Freezing one spin at a time: a lower bound for a 12-site piece of the triangular lattice in the Hubbard model

The sites, with one orbital each, lie on a triangular grid:

 1   2   3   4   5
       6       7   8   9
        10  11      12

The 16 nearest-neighbour bonds are 1–2–3–4–5, 7–8–9, 10–11, 2–6, 3–6, 4–7, 5–7, 5–8, 6–10, 7–11, 8–12 and 9–12. The Hamiltonian is H = −t Σ hᵢⱼ + U Σ nᵢ↑nᵢ↓, where hᵢⱼ = Σσ (c†ᵢσ cⱼσ + h.c.) hops along a bond. Here t = 1 and U = 6, so energies are in units of t.

We bound E₀, the lowest energy of this finite lattice model with 12 electrons, from below using only 12×12 matrices.

Bounds are rounded outwards (lower ones down, upper ones up), unless marked “about”. Gaps and percentages come from the printed numbers.

The one-electron levels are −3.024, −2.363, −1.563, −1.204, −0.445, 0.250, 0.635, 1, 1.344, 1.432, 1.744 and 2.194, so 12 free electrons close a shell below a gap of 0.385. Minimizing the one-body part and the interaction separately gives about −16.70. From above, the best determinant found, which breaks spin symmetry with |n↑ − n↓| up to 0.94, gives −4.239 and a Lanczos vector of spin 0 over 853,776 determinants gives E₀ ≤ −5.655, a correlation energy of 1.416.

Every multiplet has a state with six electrons of each spin. Write H = H↑ + H↓, where H↑ has the up spins' one-body terms and half of the interaction. The down electrons don't move in H↑ (a Falicov–Kimball model), so its minimum is found by freezing them on six sites, raising those by 3, and filling the lowest six levels. H↓ has the same minimum. There are 924 patterns, in 672 symmetry classes, and all were bounded in interval arithmetic in 0.02 s. These are the lowest eight and the highest two. A bond is cut if just one of its ends holds a frozen electron.

frozen on | equivalent patterns | bonds cut | moving electrons there | energy ≥
{2, 3, 5, 7, 9, 10} | 2 | 13 | 0.81 | −3.6001
{2, 4, 7, 8, 9, 10} | 2 | 12 | 0.84 | −3.5351
{2, 3, 7, 8, 9, 10} | 2 | 12 | 0.84 | −3.5089
{2, 4, 6, 7, 8, 9} | 2 | 11 | 0.86 | −3.5063
{2, 4, 6, 8, 9, 11} | 2 | 13 | 0.79 | −3.4738
{1, 3, 5, 7, 9, 10} | 2 | 13 | 0.77 | −3.4369
{2, 5, 6, 7, 9, 12} | 1 | 11 | 0.82 | −3.3959
{2, 4, 7, 9, 10, 12} | 1 | 12 | 0.85 | −3.3931
{1, 2, 3, 4, 6, 10} | 1 | 3 | 1.17 | −1.7075
{1, 2, 6, 7, 10, 11} | 1 | 5 | 1.20 | −1.6701

With {2, 3, 5, 7, 9, 10} frozen, the filled levels are −1.910, −1.229, −0.688, −0.403, −0.125 and 0.755, and the next is 2.732. No pattern cuts more than its 13 bonds. Before rounding, the filled levels add up to the table's first energy, so E₀ ≥ 2×(−3.6001) = −7.2002. That closes 86% of the distance from −16.70 to the upper bound and leaves 109% of the correlation energy.

Nothing yet makes the frozen and the moving electrons share one density, as the two spins do at Sᶻ = 0 in any multiplet. Adding Σ wᵢ(nᵢ↑ − nᵢ↓) to H↑ and subtracting it from H↓ leaves H unchanged, and keeps the halves mirror images. A moving electron now pays wᵢ and a frozen one −wᵢ. The table gives mean densities per spin and site for the pattern above, each rounded on its own, and tuned values of w, with w₁ = 0.

equivalent sites | frozen | moving | trial state | w
1 | 0 | 0.93 | 0.50 | 0
2 | 1 | 0.14 | 0.50 | −0.08
3 | 1 | 0.14 | 0.50 | −0.27
4 | 0 | 0.84 | 0.50 | −0.21
5 | 1 | 0.15 | 0.51 | −0.22
6 | 0 | 0.80 | 0.50 | −0.29
7 | 1 | 0.18 | 0.51 | −0.18
8 | 0 | 0.82 | 0.50 | −0.25
9, 12 | 1/2 | 0.51 | 0.49 | −0.26
10 | 1 | 0.11 | 0.50 | −0.11
11 | 0 | 0.88 | 0.51 | 0.04

lowest patterns now | bonds cut | filled levels' sum ≥ | Σw over the pattern | energy ≥
{2, 3, 5, 7, 9, 11} | 11 | −4.4219 | −0.97 | −3.4519
{2, 3, 5, 7, 9, 10} | 13 | −4.5682 | −1.12 | −3.4482
{1, 3, 5, 7, 9, 10} | 13 | −4.4866 | −1.04 | −3.4466
{2, 4, 8, 9, 10, 11} | 12 | −4.3161 | −0.87 | −3.4461
{2, 4, 6, 8, 9, 11} | 13 | −4.4936 | −1.05 | −3.4436
{1, 4, 6, 8, 9, 11} | 13 | −4.4130 | −0.97 | −3.4430

So E₀ ≥ 2×(−3.4519) = −6.9038, and the gap shrinks by 19%, to 88% of the correlation energy. For other U and electron numbers N the same steps give:

U | N | a lowest pattern at w = 0 | bonds cut | E₀ ≥ | with tuned w | E₀ ≤ (determinant)
−4 | 12 | {1, 4, 6, 8, 9, 11} | 13 | −33.169 | −32.874 | −30.573
0.5 | 12 | {2, 4, 7, 8, 9, 12} | 8 | −15.451 | −15.250 | −15.164
2 | 12 | {2, 4, 7, 8, 9, 12} | 8 | −12.201 | −11.782 | −10.596
4 | 12 | {2, 3, 5, 7, 9, 10} | 13 | −9.169 | −8.817 | −6.177
8 | 12 | {2, 3, 5, 7, 9, 10} | 13 | −5.848 | −5.618 | −3.211
16 | 12 | {2, 3, 5, 7, 9, 10} | 13 | −3.208 | −3.124 | −1.620
6 | 6 | {1, 10, 11} | 3 | −13.373 | −12.079 | −10.000
6 | 8 | {1, 2, 5, 9} | 7 | −13.014 | −12.335 | −9.408
6 | 10 | {3, 5, 9, 10, 12} | 10 | −10.774 | −10.473 | −7.526
6 | 14 | {2, 3, 4, 5, 6, 7, 8} | 5 | 0.852 | 1.925 | 4.954
6 | 16 | {2, 3, 4, 5, 6, 7, 8, 11} | 5 | 12.223 | 13.081 | 15.457
6 | 18 | {2, 3, 4, 5, 6, 7, 8, 10, 11} | 3 | 25.768 | 26.451 | 27.651